# Bounds from the two-particle reduced Hamiltonian: two Be–N π bonds of the molecule [NH2][Be][NH2]

The molecule BeH₄N₂ (SMILES [NH2][Be][NH2], with its heavy atoms numbered from the left). Bond lengths in Å: N1–Be, Be–N3 1.52. We keep 4 electrons in 4 localized RHF/cc-pVDZ orbitals, and freeze the other 18. Filled in the mean field: 1 = π(N1–Be), 2 = π(Be–N3). Empty: 3 = π*(N1–Be), 4 = π*(Be–N3).

H = Σ h_pq E_pq + ½ Σ (pq|rs) (E_pq E_rs − δ_qr E_ps), where E_pq = a†_p↑ a_q↑ + a†_p↓ a_q↓. It is defined by these rounded integrals, in units of 10 millihartree, with h_pq = h_qp and (pq|rs) = (qp|rs) = (rs|pq). Any others are zero.
h11 = −131, h22 = −131, h33 = −88, h44 = −88, h13 = −6, h24 = 6
(11|11) = 57, (11|22) = 18, (11|33) = 33, (11|44) = 27, (22|22) = 57, (22|33) = 27, (22|44) = 33, (33|33) = 36, (33|44) = 32, (44|44) = 36
(13|13) = 6, (24|24) = 6, (34|34) = 2
(11|13) = 11, (11|24) = 2, (22|13) = −2, (22|24) = −11, (33|24) = 2, (44|13) = −2

Proved bounds are rounded outwards, and the gaps between them come from the printed numbers. Means, estimates and other approximate numbers below are rounded one at a time, so a list of them can miss its exact total in the last digit, and one that shows as zero may just be small. The bounds and gains that are used to compare choices come from unrounded coefficients, so a proof with rounded ones can differ from them. Choices that are combined are tuned again together, so their gains do not simply add.

The aim is to bound the lowest energy E of 4 electrons from below, with a proof that diagonalizes only a two-particle matrix.

## A trial state

H is small enough to diagonalize numerically, so we use the ground state and its energy to choose a short trial state, allowing up to nine configurations and 36 determinants in all. For an upper bound, mix these configurations, where |2↑0↓⟩ means a†_1↑ a†_1↓ a†_2↑ a†_4↓ acting on the vacuum, and so on:
φ1 = |2200⟩
φ2 = |2002⟩ + |0220⟩
φ3 = |2↑0↓⟩ − |2↓0↑⟩ − |↑2↓0⟩ + |↓2↑0⟩
The determinant |2200⟩ has the energy −2·131 − 2·131 + 57 + 57 + 4·18 = −338. By the Slater–Condon rules, the lower triangle of ⟨φi|H + 338|φj⟩ is
φ1: 0
φ2: 12, 202
φ3: −4, 40, 172
Take ψ = 50 φ1 − 3 φ2 + 2 φ3. Then ⟨ψ|H + 338|ψ⟩ = −2374 and ⟨ψ|ψ⟩ = 2534, so E ≤ −338 − 2374/2534 ≤ −338.93.

## Putting every pair in the lowest pair state

Each of N particles belongs to N − 1 pairs, so H is the sum over all pairs of M/(N − 1), where M = h(1) + h(2) + (N − 1) v(1, 2) is Coleman's reduced Hamiltonian for two particles, and v is the repulsion. If M's lowest eigenvalue is m, then M − m is a sum of projectors on pair states, each of which contributes the square of an operator that removes a pair. There are N(N − 1)/2 pairs, so E ≥ N m/2.

Write s12 for the singlet pair state of orbitals 1 and 2, t12 for their triplets, and so on. The diagonal of M is 2 h_pp + (N − 1)(pp|pp) for s_pp, and h_pp + h_qq + (N − 1)((pp|qq) ± (pq|pq)) for s_pq and t_pq. All eigenvalues below include the off-diagonal elements too, and were bounded in exact arithmetic.

With N = 4 electrons, the diagonal is
s11 −91, s12 −208, s13 −102, s14 −138, s22 −91, s23 −138, s24 −102, s33 −68, s34 −74, s44 −68
t12 −208, t13 −138, t14 −138, t23 −138, t24 −138, t34 −86
Its lowest singlet and triplet eigenvalues are at least −212.01 and −212.02, so E ≥ −2·212.02 = −424.04.

The same can be done with the 4 holes. The completely filled state has the energy −38. Holes repel each other as electrons do, and their one-particle matrix is minus the Fock matrix of that state, h′_pq = −h_pq − Σ_r (2 (pq|rr) − (pr|rq)):
h′11 = −76, h′22 = −76, h′33 = −124, h′44 = −124, h′13 = 3, h′24 = −3

With N = 4 holes, the diagonal is
s11 19, s12 −98, s13 −83, s14 −119, s22 19, s23 −119, s24 −83, s33 −140, s34 −146, s44 −140
t12 −98, t13 −119, t14 −119, t23 −119, t24 −119, t34 −158
Its lowest singlet and triplet eigenvalues are at least −147.98 and −158.46, so E ≥ −38 − 2·158.46 = −354.92.

Holes do better, so go on with holes. The bound is still about 16.0 below the upper bound.

## Limits on how the pairs can be distributed

From now on let s12 and t12 also stand for the mean numbers of hole pairs in those states, and n1 for the mean number of holes in orbital 1. Counting pairs gives 3 n1 = 2 s11 + Σ_q (s1q + t1q), over q ≠ 1. The bound lets all 6 pairs sit in one state, which fermions can't do. None of these quantities can be negative:
- 3 − Σ s, summed over all singlet states, which is half the excess of the total spin squared over its least value.
- 1 − n_p + s_pp, 2 − n_p − n_q + 2 s_pq and 6 − 3 n_p − 3 n_q + 2 t_pq, from squaring the operators that add a pair of holes (the D condition).
- n_p − 2 s_pp, n_p + s_pq − t_pq and 3 n_p − 3 s_pq − t_pq, from squaring the operators that flip a spin in p, or move a particle from p to q without or with a spin matrix (the G condition).
Subtracting any positive multiples of them from H only lowers it, and changes only the diagonal of M and a constant. Subtracting x s_pq or x t_pq lowers that element by 3x, and subtracting x n_p lowers each element by x for each of its particles in p.

Optimizing all 45 quantities together shows that they could raise the bound to about −344.00 (computed, not proved), and we look for a short proof that comes close to that. We add a few quantities at a time, and stop when the rest would close little of the gap to the upper bound.

## Round 1

The bound so far would be reached by about these numbers of pairs, after sharing out any under 0.1 among the rest:
t34 = 6
They imply n ≈ (0.00, 0.00, 2.00, 2.00), against (0.01, 0.01, 1.99, 1.99) in ψ. By itself a quantity can help only if it is negative for these numbers, and it can be used most heavily if it is nearly zero in ψ. Each table has a selection of the quantities not yet subtracted. Of those that are clearly negative, it has up to seven that are most negative compared with their effect on M, and any with Σ s. Of those that are clearly positive, it has the one that is smallest in ψ. The last column is what each quantity would add alone, with the best multiples (computed, not proved).

| quantity | for these numbers | in ψ | gain |
| --- | --- | --- | --- |
| 3 − Σ s | 3.00 | 0.00 | 0.0 |
| 1 − n3 + s33 | −1.00 | 0.00 | 6.4 |
| 1 − n4 + s44 | −1.00 | 0.00 | 6.4 |
| 2 − n3 − n4 + 2 s34 | −2.00 | 0.00 | 4.0 |
| n3 + s34 − t34 | −4.00 | 0.01 | 7.9 |
| n4 + s34 − t34 | −4.00 | 0.01 | 7.9 |

Optimizing these together, and leaving out those that add little, leads us to subtract
3.1(1 − n3 + s33) + 2(n4 + s34 − t34)

This leaves the constant 3.1 to pay, and the diagonal of M becomes
s11 19, s12 −98, s13 −79.9, s14 −121, s22 19, s23 −115.9, s24 −85, s33 −143.1, s34 −150.9, s44 −144
t12 −98, t13 −115.9, t14 −121, t23 −115.9, t24 −121, t34 −150.9
Its lowest singlet and triplet eigenvalues are at least −151.5 and −151.46, so E ≥ −38 − 2·151.5 − 3.1 = −344.1.

## Where the slack is

As we saw, all the quantities together give about −344.00. They only change the diagonal of M. The full D, Q and G conditions, whose squares also mix different orbitals, would give about −339.06 with the same limit on the spin (both computed, not proved).

The lower bound is at most 5.17 below the upper bound. Evaluating each nonnegative part in ψ shows where that slack lies.

| part | slack |
| --- | --- |
| 3.1(1 − n3 + s33) | 0.01 |
| 2(n4 + s34 − t34) | 0.02 |
| the pairs above the lowest eigenvalue of M | 5.13 |
| rounding of the total and of the rows above | 0.01 |

## Result

So −344.10 ≤ E ≤ −338.93 is proved for this Hamiltonian. The window is 5.17 wide (about 52 millihartree). Diagonalizing in floating point gives E ≈ −338.95, which isn't part of the proof.

# The same method for 4 electrons in 4 orbitals of ortho-benzyne with its C5–H9 bond stretched to 1.20 Å

ortho-benzyne (C₆H₄, SMILES C1=CC#CC=C1, with its heavy atoms numbered from the left), with its C5–H9 bond stretched from 1.08 to 1.20 Å. Bond lengths in Å: C4–C5 1.36; C5–C6 1.41; C1–C6 1.39. We keep 4 electrons in 4 localized RHF/6-31G orbitals, and freeze the other 36. Filled in the mean field: 1 = σ(C5–H9), 2 = π(C1–C6–C5). Empty: 3 = π*(C4–C5–C6), 4 = σ*(C5–H9).

H = Σ h_pq E_pq + ½ Σ (pq|rs) (E_pq E_rs − δ_qr E_ps), where E_pq = a†_p↑ a_q↑ + a†_p↓ a_q↓. It is defined by these rounded integrals, in units of 10 millihartree, with h_pq = h_qp and (pq|rs) = (qp|rs) = (rs|pq). Any others are zero.
h11 = −186, h22 = −134, h33 = −110, h44 = −110, h14 = −12, h23 = 10
(11|11) = 65, (11|22) = 28, (11|33) = 38, (11|44) = 62, (22|22) = 39, (22|33) = 35, (22|44) = 28, (33|33) = 43, (33|44) = 38, (44|44) = 64
(12|12) = 1, (13|13) = 3, (14|14) = 16, (23|23) = 7, (24|24) = 1, (34|34) = 2
(11|14) = 1, (11|23) = −8, (22|14) = 5, (22|23) = 4, (33|14) = 9, (33|23) = −4, (44|14) = −1, (44|23) = −8
(12|13) = −1, (12|24) = 1, (12|34) = −1, (13|24) = −1, (13|34) = 2, (14|23) = −3, (24|34) = −1

The aim is to bound the lowest energy E of 4 electrons from below, with a proof that diagonalizes only a two-particle matrix.

## A trial state

H is small enough to diagonalize numerically, so we use the ground state and its energy to choose a short trial state, allowing up to nine configurations and 36 determinants in all. For an upper bound, mix these configurations, where |2200⟩ means a†_1↑ a†_1↓ a†_2↑ a†_2↓ acting on the vacuum, and so on:
φ1 = |2200⟩
φ2 = |0202⟩
φ3 = |2020⟩
φ4 = |↑↑↓↓⟩ − 2|↑↓↑↓⟩ + |↑↓↓↑⟩ + |↓↑↑↓⟩ − 2|↓↑↓↑⟩ + |↓↓↑↑⟩
The determinant |2200⟩ has the energy −2·186 − 2·134 + 65 + 39 + 4·28 − 2·1 = −426. By the Slater–Condon rules, the lower triangle of ⟨φi|H + 426|φj⟩ is
φ1: 0
φ2: 16, 151
φ3: 7, 0, 88
φ4: −18, −12, −12, 1488
Take ψ = 100 φ1 − 10 φ2 − 8 φ3 + φ4. Then ⟨ψ|H + 426|ψ⟩ = −24148 and ⟨ψ|ψ⟩ = 10176, so E ≤ −426 − 24148/10176 ≤ −428.37.

## Putting every pair in the lowest pair state

All eigenvalues below include the off-diagonal elements too, and were bounded in exact arithmetic.

With N = 4 electrons, the diagonal is
s11 −177, s12 −233, s13 −173, s14 −62, s22 −151, s23 −118, s24 −157, s33 −91, s34 −100, s44 −28
t12 −239, t13 −191, t14 −158, t23 −160, t24 −163, t34 −112
Its lowest singlet and triplet eigenvalues are at least −237.85 and −241.56, so E ≥ −2·241.56 = −483.12.

The same can be done with the 4 holes. The completely filled state has the energy −13. Holes repel each other as electrons do, and their one-particle matrix is minus the Fock matrix of that state, h′_pq = −h_pq − Σ_r (2 (pq|rr) − (pr|rq)):
h′11 = −115, h′22 = −78, h′33 = −143, h′44 = −191, h′14 = −13, h′23 = 20

With N = 4 holes, the diagonal is
s11 −35, s12 −106, s13 −135, s14 −72, s22 −39, s23 −95, s24 −182, s33 −157, s34 −214, s44 −190
t12 −112, t13 −153, t14 −168, t23 −137, t24 −188, t34 −226
Its lowest singlet and triplet eigenvalues are at least −220.05 and −227.17, so E ≥ −13 − 2·227.17 = −467.34.

Holes do better, so go on with holes. The bound is still about 39.0 below the upper bound.

## Limits on how the pairs can be distributed

From now on let s12 and t12 also stand for the mean numbers of hole pairs in those states, and n1 for the mean number of holes in orbital 1. Counting pairs gives 3 n1 = 2 s11 + Σ_q (s1q + t1q), over q ≠ 1. None of these quantities can be negative:
- 3 − Σ s, summed over all singlet states, which is half the excess of the total spin squared over its least value.
- 1 − n_p + s_pp, 2 − n_p − n_q + 2 s_pq and 6 − 3 n_p − 3 n_q + 2 t_pq, from squaring the operators that add a pair of holes (the D condition).
- n_p − 2 s_pp, n_p + s_pq − t_pq and 3 n_p − 3 s_pq − t_pq, from squaring the operators that flip a spin in p, or move a particle from p to q without or with a spin matrix (the G condition).
Subtracting x s_pq or x t_pq lowers that element by 3x, and subtracting x n_p lowers each element by x for each of its particles in p.

Optimizing all 45 quantities together shows that they could raise the bound to about −438.93 (computed, not proved), and we look for a short proof that comes close to that.

## Round 1

The bound so far would be reached by about these numbers of pairs, after sharing out any under 0.1 among the rest:
t34 = 6
They imply n ≈ (0.00, 0.00, 2.00, 2.00), against (0.02, 0.01, 1.99, 1.98) in ψ. The last column is what each quantity would add alone, with the best multiples (computed, not proved).

| quantity | for these numbers | in ψ | gain |
| --- | --- | --- | --- |
| 3 − Σ s | 3.00 | 0.00 | 0.0 |
| 1 − n3 + s33 | −1.00 | 0.01 | 20.0 |
| 1 − n4 + s44 | −1.00 | 0.01 | 10.5 |
| 2 − n3 − n4 + 2 s34 | −2.00 | 0.00 | 2.5 |
| n3 + s34 − t34 | −4.00 | 0.02 | 4.8 |
| n4 + s34 − t34 | −4.00 | 0.01 | 4.9 |

Optimizing these together, and leaving out those that add little, leads us to subtract
6.4(3 − Σ s) + 29.4(1 − n3 + s33) + 4.5(n3 + s34 − t34)

This leaves the constant 48.6 to pay, and the diagonal of M becomes
s11 −15.8, s12 −86.8, s13 −90.9, s14 −52.8, s22 −19.8, s23 −50.9, s24 −162.8, s33 −176.2, s34 −183.4, s44 −170.8
t12 −112, t13 −128.1, t14 −168, t23 −112.1, t24 −188, t34 −187.6
Its lowest singlet and triplet eigenvalues are at least −189.29 and −189.24, so E ≥ −13 − 2·189.29 − 48.6 = −440.18.

## Where the slack is

As we saw, all the quantities together give about −438.93. They only change the diagonal of M. The full D, Q and G conditions, whose squares also mix different orbitals, would give about −428.62 with the same limit on the spin (both computed, not proved).

The lower bound is at most 11.81 below the upper bound.

| part | slack |
| --- | --- |
| 6.4(3 − Σ s) | 0.00 |
| 29.4(1 − n3 + s33) | 0.18 |
| 4.5(n3 + s34 − t34) | 0.10 |
| the pairs above the lowest eigenvalue of M | 11.53 |

## Result

So −440.18 ≤ E ≤ −428.37 is proved for this Hamiltonian. The window is 11.81 wide (about 118 millihartree). Diagonalizing in floating point gives E ≈ −428.52, which isn't part of the proof.